Is there a gap in a qutrit chain with the moves 01 ↔ 21 and 10 ↔ 22?

Each site of an infinite chain has the states |0⟩, |1⟩, |2⟩, and H = Σhᵢ, where hᵢ acts on 2 consecutive sites as P₁ + P₂ + (1/2)P₃, with orthogonal projectors on
P₁: 2|01⟩ − 3|21⟩
P₂: |10⟩ + 3|22⟩
P₃: the span of |11⟩, |12⟩, |20⟩
Bound Δ, the infimum of the positive spectrum over all finite defects and domain walls between zero-energy states.

All bounds are rounded outwards (lower ones down, upper ones up). The percentage width comes from the printed bounds, as does the percentage after “at least”, which is rounded down.

Up to period 3, the repeating pattern on which no term acts is 0.

Upper bounds. H maps a finite defect in such patterns only to other shapes and positions of it, and any positive level among these is at least Δ. A search of hundreds of defects for low levels gave these examples:
- …000 112 000… and …000 2112 000… form a closed class, which stays in place. On it 26H = [[47,−12], [−12,57]]. Here the lowest level is 3/2.
- …000 12 000… and …000 212 000… form a closed class, which stays in place. On it 13H = [[17,−6], [−6,22]]. Here the lowest level is 1.
- …000 2 000… cannot move. On it H = 1/2.
- …000 1 000… reaches more than 1000 shapes. Keeping 3, 10, 40, 200, 1000 of them, always adding the narrowest neighbour (widths up to 2, 4, 5, 6, 8), and minimizing ⟨H²⟩/⟨H⟩, which ignores zero modes, gives Δ ≤ 0.470, 0.0410259, 0.0410226, 0.0410226, 0.0410226.

On 3 sites, h₁+h₂ splits the strings on which it acts into connected classes:
001 021: [[4,−6], [−6,9]]/13, eigenvalues 0, 1
010 022 102 210 222: [[53,39,0,−60,0], [39,117,0,0,0], [0,0,13,0,39], [−60,0,0,103,39], [0,0,39,39,234]]/130, characteristic polynomial x(6500x⁴ − 26000x³ + 33085x² − 14170x + 747), eigenvalues 0, 0.0610, 0.832, 1.17, 1.94
011 211 (and 2 more with this spectrum): [[21,−12], [−12,31]]/26, eigenvalues 1/2, 3/2
020 (and 2 more with this spectrum): 1/2
100 220: [[1,3], [3,14]]/10, characteristic polynomial 20x² − 30x + 1, eigenvalues (15 − √205)/20, (15 + √205)/20
101 121 201 221: [[53,−60,0,39], [−60,155,0,0], [0,0,105,−60], [39,0,−60,207]]/130, characteristic polynomial 1352x⁴ − 5408x³ + 6890x² − 2964x + 279, eigenvalues 0.129, 0.619, 1.38, 1.87
111 (and 2 more with this spectrum): 1

Lower bounds. Let εₘ be the least nonzero level of m consecutive terms with open ends. Terms more than 1 apart commute, so their products are ≥ 0, and ‖h‖ ≤ 1. Squaring the block and adding its translates, as Knabe did, then gives Δ ≥ (mεₘ − 1)/(m − 1), which no length below makes positive. More flexibly, a semidefinite program makes Σᵢⱼhᵢhⱼ/(m − |i − j|) − γΣhᵢ/m + Y⊗1 − 1⊗Y ≥ 0 on the block, where Y acts on the excited states of m − 1 terms, within each class of strings that they connect. Over all translates Y cancels and only distant products are missing, so H² ≥ γH and Δ ≥ γ.
m | largest matrix | εₘ ≥ | in the class of | unknowns in Y | γ | seconds
2 | 5 | 0.0341 | 100 | 5 | fails (≈ −0.85) | 0.03
3 | 15 | 0.00396 | 0010 | 39 | fails (≈ −0.071) | 0.06
4 | 45 | 0.00399 | 00010 | 272 | 0.0410217 | 0.5
5 | 135 | 0.00399 | 000010 | – | not run | 0.1
6 | 405 | 0.00399 | 0000010 | – | not run | 0.5

What mattered at m = 4. Each version of that inequality is limited by a worst block state (uncertified), whose products at distance 0, 1, … add up to about the best γ, in units of its energy. With Y = 0 it has ≈0, 4, 51, 45% of its energy on successive terms, whereas Y forces equal shares.
version | % of its energy in the leading parts of h | products by distance | γ
Y = 0 | P₂: 93, P₁: 7, the rest: <1 | 1.000, −1.310, 0.027, 0.0002 | none
no products beyond distance 1 | P₂: 64, P₃: 33, P₁: 3 | 0.834, −0.928 | none
full | P₂: 51, P₃: 49, the rest: <1 | 0.7577, −0.8095, 0.0913, 0.0015 | 0.0410217

So 0.0410217 ≤ Δ ≤ 0.0410226, a width of 0.0022% of the upper bound. The level ε₆ ≤ 0.00400, with ≈0, ≈0, <1, 18, 58, 24% of its energy on successive terms, lies at least 90% below Δ: the ends put it inside the bulk gap.